Density-matrix bounds for silylsilylene (H₃SiSiH) as its Si2–H2 and Si2–H4 bonds stretch, (8e, 8o)

The model geometry is Cs, with these bond lengths in Å: Si1–Si2 2.40; Si1–H1 1.53; Si2–H2, Si2–H4 1.50; Si2–H3 1.49. Angles: H3–Si2–Si1 119°, H2–Si2–Si1 108°, H1–Si1–Si2 93°. Dihedrals: H2–Si2–Si1–H1 −123°, H3–Si2–Si1–H1 0°. From there Si2–H2 and Si2–H4 are set to r = 1.3, 1.5, 1.8, 2.2, 2.5, 3 and 3.7 Å, the pieces moving rigidly. At each point H is the Coulomb Hamiltonian of 8 electrons in the 8 natural orbitals of a ¹A′ CASSCF/def2-SVP solution, with 12 inner orbitals (10 a′, 2 a″) kept full. This finite model is defined by its integrals in double precision, and its lower bounds say nothing about the continuum.

Orbitals at 1.5 Å (Cs labels; main atomic weights):
1 (a′): σ(Si–Si, Si–H); Si2 3s 36%, H2/H4 1s 22%, Si1 3p 17%
2 (a′): σ(Si–Si, Si–H); Si2 3p 41%, H2/H4 1s 31%
3 (a″): σ(Si2–H2, Si2–H4); H2/H4 1s 57%, Si2 3p 42%
4 (a′): on Si1; Si1 3s 54%, Si1 3p 42%
5 (a″): Si1 3p
6 (a′): σ*(Si–Si, Si–H); Si2 3s 36%, Si1 3p 29%, H2/H4 1s 18%
7 (a′): σ*(Si–Si, Si–H); Si2 3p 44%, H2/H4 1s 26%, non-valence 10%
8 (a″): σ*(Si2–H2, Si2–H4); Si2 3p 54%, H2/H4 1s 41%

E(r) is H's lowest singlet eigenvalue, in millihartree (mEh) from −579.928 hartree. The correlation energy will mean its depth below the restricted Hartree–Fock solution of H that is reached from Φ, the closed-shell determinant of these orbitals with most weight in that state. How do the lower bounds hold up along this path, and do MP2 or coupled cluster fall below them?

Energy bounds are rounded outwards (lower ones down, upper ones up), and MP2, CCSD and CCSD(T) energies towards E. The bounds' gaps, and the percentages that follow, come from the printed numbers.

⟨H⟩ is linear in the one- and two-electron density matrices (the moments), so its minimum under conditions that every state obeys is a lower bound, here certified in interval arithmetic. The minimizing moments are called the optimum. With annihilators a, occupations n = a†a and their total N, ⟨B†B⟩ ≥ 0 for any linear combination B of monomials aa (D), a†a† (Q) or a†a (G). For aaa (T1) or a†aa (T2), the three-electron terms cancel in ⟨B†B + BB†⟩ ≥ 0. The moments are spin-invariant, and obey the sum rules ⟨X(N − 8)⟩ = ⟨XS_z⟩ = 0 for X = 1 or a†a.

Full CI gives the trial state Ψ (¹A′), which is numerically exact, so the gaps below are the lower bounds' own slack.
r | natural occupations | weight of Φ | correlation energy | E ≤
1.3 Å | 1.99 1.98 1.98 1.92 0.08 0.02 0.01 0.01 | 0.94 | 53.5 | −20.615
1.5 Å | 1.99 1.98 1.98 1.92 0.08 0.03 0.02 0.02 | 0.93 | 59.3 | −59.798
1.8 Å | 1.98 1.96 1.95 1.92 0.08 0.05 0.04 0.02 | 0.91 | 72.6 | −28.114
2.2 Å | 1.98 1.92 1.90 1.88 0.12 0.11 0.07 0.02 | 0.85 | 98.9 | 52.417
2.5 Å | 1.98 1.92 1.80 1.78 0.23 0.19 0.07 0.02 | 0.76 | 127 | 103.926
3 Å | 1.98 1.92 1.54 1.53 0.49 0.45 0.07 0.03 | 0.55 | 192 | 154.572
3.7 Å | 1.98 1.92 1.21 1.20 0.81 0.79 0.07 0.03 | 0.30 | 292 | 173.955

Lower bounds, with each gap as a share of the correlation energy:
r | DQ | DQG | DQG+T1 | DQG+T1+T2
1.3 Å | −214.6 (363%) | −28.44 (15%) | −22.121 (2.8%) | −20.675 (0.11%)
1.5 Å | −359 (505%) | −67.01 (12%) | −61.186 (2.3%) | −59.868 (0.12%)
1.8 Å | −499 (649%) | −36.20 (11%) | −29.876 (2.4%) | −28.229 (0.16%)
2.2 Å | −662 (722%) | 41.53 (11%) | 49.37 (3.1%) | 52.159 (0.26%)
2.5 Å | −710 (641%) | 90.04 (11%) | 99.39 (3.6%) | 103.433 (0.39%)
3 Å | −729 (460%) | 135.87 (9.7%) | 147.47 (3.7%) | 153.504 (0.56%)
3.7 Å | −720 (306%) | 156.21 (6.1%) | 166.91 (2.4%) | 172.976 (0.34%)
mean seconds | 0.1 | 0.2 | 0.5 | 4.0

Next is the DQG optimum, uncertified. An eigenvalue is the least value of a condition's mean square over B with coefficients of norm 1 (– if above −10⁻⁵).
r | DQG gap | largest difference from Ψ's occupations | T1 eigenvalue | T2 eigenvalue | gap closed by T1
1.3 Å | 7.825 | 0.0077 | −0.0084 | −0.012 | 81%
1.5 Å | 7.212 | 0.0082 | −0.0084 | −0.013 | 81%
1.8 Å | 8.086 | 0.011 | −0.010 | −0.018 | 78%
2.2 Å | 10.887 | 0.022 | −0.014 | −0.021 | 72%
2.5 Å | 13.886 | 0.030 | −0.023 | −0.033 | 67%
3 Å | 18.702 | 0.033 | −0.046 | −0.077 | 62%
3.7 Å | 17.745 | 0.047 | −0.073 | −0.13 | 60%

At 1.5 Å, Ψ has the leading weights |22220000⟩ 0.930, |22202000⟩ 0.036, |11220110⟩ 0.0040 (digits are occupations of that point's natural orbitals, in order). The DQG optimum violates T2, for example on orbitals 1, 2 [σ(Si–Si, Si–H)] and 3 [σ(Si2–H2, Si2–H4)]. Take B₁ = a†₂↓a₃↑a₁↑ and B₂ = a†₁↓a₃↑a₂↑ (braces are anticommutators).
rounded mean of | Ψ | DQG
{B₁†, B₁} = n₁↑(1−n₂↓)n₃↑ + (1−n₁↑)n₂↓(1−n₃↑) = n₂↓ − n₁↑n₂↓ + n₁↑n₃↑ − n₂↓n₃↑ | 0.0052 | 0.0046
{B₂†, B₂} = (1−n₁↓)n₂↑n₃↑ + n₁↓(1−n₂↑)(1−n₃↑) | 0.0033 | 0.0024
{B₁†, B₂} = −[n₃↑ + (1−n₃↑)]a†₁↑a†₁↓a₂↓a₂↑ = −a†₁↑a†₁↓a₂↓a₂↑ | −0.0032 | −0.0043
In the last column the cross term's size exceeds the Cauchy–Schwarz limit √(0.0046×0.0024) = 0.0033. For B = B₁ + B₂, ⟨B†B + BB†⟩ = 0.0046 + 0.0024 − 2×0.0043 = −0.0016, against 0.0021 in Ψ. Alone, this 2×2 block gains next to nothing.

That optimum also violates T1, for example on orbitals 3 [σ(Si2–H2, Si2–H4)], 5 [Si1 3p] and 8 [σ*(Si2–H2, Si2–H4)]. For B = a₈↑a₅↑a₃↓, {B†, B} = n₃↓n₅↑n₈↑ + (1−n₃↓)(1−n₅↑)(1−n₈↑) = 1 − n₃↓ − n₅↑ − n₈↑ + n₃↓n₅↑ + n₃↓n₈↑ + n₅↑n₈↑ has the mean 0.0057 in Ψ, but −0.0008 in that optimum. Alone, this inequality gains next to nothing.

At 3 Å, where the DQG gap is largest in mEh, Ψ has the leading weights |22220000⟩ 0.553, |22111100⟩ 0.161, |22022000⟩ 0.084. The DQG optimum violates T2, for example on orbitals 3 [σ(Si2–H2, Si2–H4)] and 5, 6 [σ*(Si2–H2, Si2–H4)]. Take B₁ = a†₅↓a₆↑a₃↑ and B₂ = a†₆↓a₅↑a₃↑.
rounded mean of | Ψ | DQG
{B₁†, B₁} = n₃↑(1−n₅↓)n₆↑ + (1−n₃↑)n₅↓(1−n₆↑) = n₅↓ − n₃↑n₅↓ + n₃↑n₆↑ − n₅↓n₆↑ | 0.172 | 0.179
{B₂†, B₂} = n₃↑n₅↑(1−n₆↓) + (1−n₃↑)(1−n₅↑)n₆↓ | 0.031 | −0.001
{B₁†, B₂} = −[n₃↑ + (1−n₃↑)]a†₆↑a†₆↓a₅↓a₅↑ = −a†₆↑a†₆↓a₅↓a₅↑ | −0.065 | −0.073
The last column's −0.001 for B₂ is already impossible, and the cross term makes it worse. For B = B₁ + 2B₂, ⟨B†B + BB†⟩ = 0.179 − 4×0.001 − 4×0.073 = −0.117, against 0.036 in Ψ. Alone, this 2×2 block gives E ≥ 136.17, closing 1.6% of the gap.

That optimum also violates T1, for example on orbitals 3, 4 [σ(Si2–H2, Si2–H4)] and 5 [σ*(Si2–H2, Si2–H4)]. Take B₁ = a₅↑a₄↓a₄↑ and B₂ = a₅↑a₃↓a₃↑.
rounded mean of | Ψ | DQG
{B₁†, B₁} = n₄↑n₄↓n₅↑ + (1−n₄↑)(1−n₄↓)(1−n₅↑) = 1 − n₄↑ − n₄↓ − n₅↑ + n₄↑n₄↓ + n₄↑n₅↑ + n₄↓n₅↑ | 0.169 | 0.154
{B₂†, B₂} = n₃↑n₃↓n₅↑ + (1−n₃↑)(1−n₃↓)(1−n₅↑) | 0.030 | 0.010
{B₁†, B₂} = [n₅↑ + (1−n₅↑)]a†₄↑a†₄↓a₃↓a₃↑ = a†₄↑a†₄↓a₃↓a₃↑ | 0.066 | 0.078
In the last column the cross term's size exceeds the Cauchy–Schwarz limit √(0.154×0.010) = 0.039. For B = B₁ − 2B₂, ⟨B†B + BB†⟩ = 0.154 + 4×0.010 − 4×0.078 = −0.118, against 0.025 in Ψ. Alone, this 2×2 block gives E ≥ 136.10, closing 1.2% of the gap.

At 3.7 Å, Ψ has the leading weights |22220000⟩ 0.300, |22111100⟩ 0.223, |22202000⟩ 0.158. The DQG optimum violates T1, for example on orbitals 4 [σ(Si2–H2, Si2–H4)] and 5, 6 [σ*(Si2–H2, Si2–H4)]. Take B₁ = a₆↓a₆↑a₄↑ and B₂ = a₅↓a₅↑a₄↑.
rounded mean of | Ψ | DQG
{B₁†, B₁} = n₄↑n₆↑n₆↓ + (1−n₄↑)(1−n₆↑)(1−n₆↓) = 1 − n₄↑ − n₆↑ − n₆↓ + n₄↑n₆↑ + n₄↑n₆↓ + n₆↑n₆↓ | 0.324 | 0.221
{B₂†, B₂} = n₄↑n₅↑n₅↓ + (1−n₄↑)(1−n₅↑)(1−n₅↓) | 0.005 | 0.015
{B₁†, B₂} = [n₄↑ + (1−n₄↑)]a†₆↑a†₆↓a₅↓a₅↑ = a†₆↑a†₆↓a₅↓a₅↑ | 0.026 | 0.104
In the last column the cross term's size exceeds the Cauchy–Schwarz limit √(0.221×0.015) = 0.058. For B = B₁ − 2B₂, ⟨B†B + BB†⟩ = 0.221 + 4×0.015 − 4×0.104 = −0.135, against 0.240 in Ψ. Alone, this 2×2 block, the better of two tried, gives E ≥ 156.30, closing 0.5% of the gap.

MP2, CCSD (iterated from the CISD amplitudes) and CCSD(T) are floating-point values for the same H, on the restricted Hartree–Fock solution that Φ relaxes to. A value below a lower bound is marked with the first rung that shows it. A – means that the method was not run, the reference being too poor, or did not converge. Unmarked values lie above E.
r | HOMO–LUMO gap (hartree) | MP2 | CCSD | CCSD(T)
1.3 Å | 0.45 | 0.1 | −20.482 | −20.556
1.5 Å | 0.45 | −36.3 | −59.645 | −59.732
1.8 Å | 0.45 | 1.8 | −27.85 | −28.005
2.2 Å | 0.42 | 96.3 | 53.08 | 52.66
2.5 Å | 0.38 | 163.4 | 105.15 | 104.24
3 Å | 0.28 | 248.6 | 154.92 | 151.7 < DQG+T1+T2
3.7 Å | 0.17 | 304.2 | – | –
CCSD(T) is below this H's exact energy at 3 Å, by at least 153.504 − 151.7 = 1.804 mEh (0.94% of the correlation energy).

One point's lower bound and another's upper bound enclose E(3.7 Å) − E(1.5 Å), which the trial energies put at 233.753.
conditions | at least | at most | width over that
DQG | 156.21 − (−59.798) = 216.008 | 173.955 − (−67.01) = 240.965 | 11%
DQG+T1 | 166.91 − (−59.798) = 226.708 | 173.955 − (−61.186) = 235.141 | 3.6%
DQG+T1+T2 | 172.976 − (−59.798) = 232.774 | 173.955 − (−59.868) = 233.823 | 0.45%
DQG proves that 1.5 Å is the lowest of these points in this orbital space, whereas DQ cannot rule out 1.3 Å, 1.8 Å, 2.2 Å, 2.5 Å, 3 Å or 3.7 Å.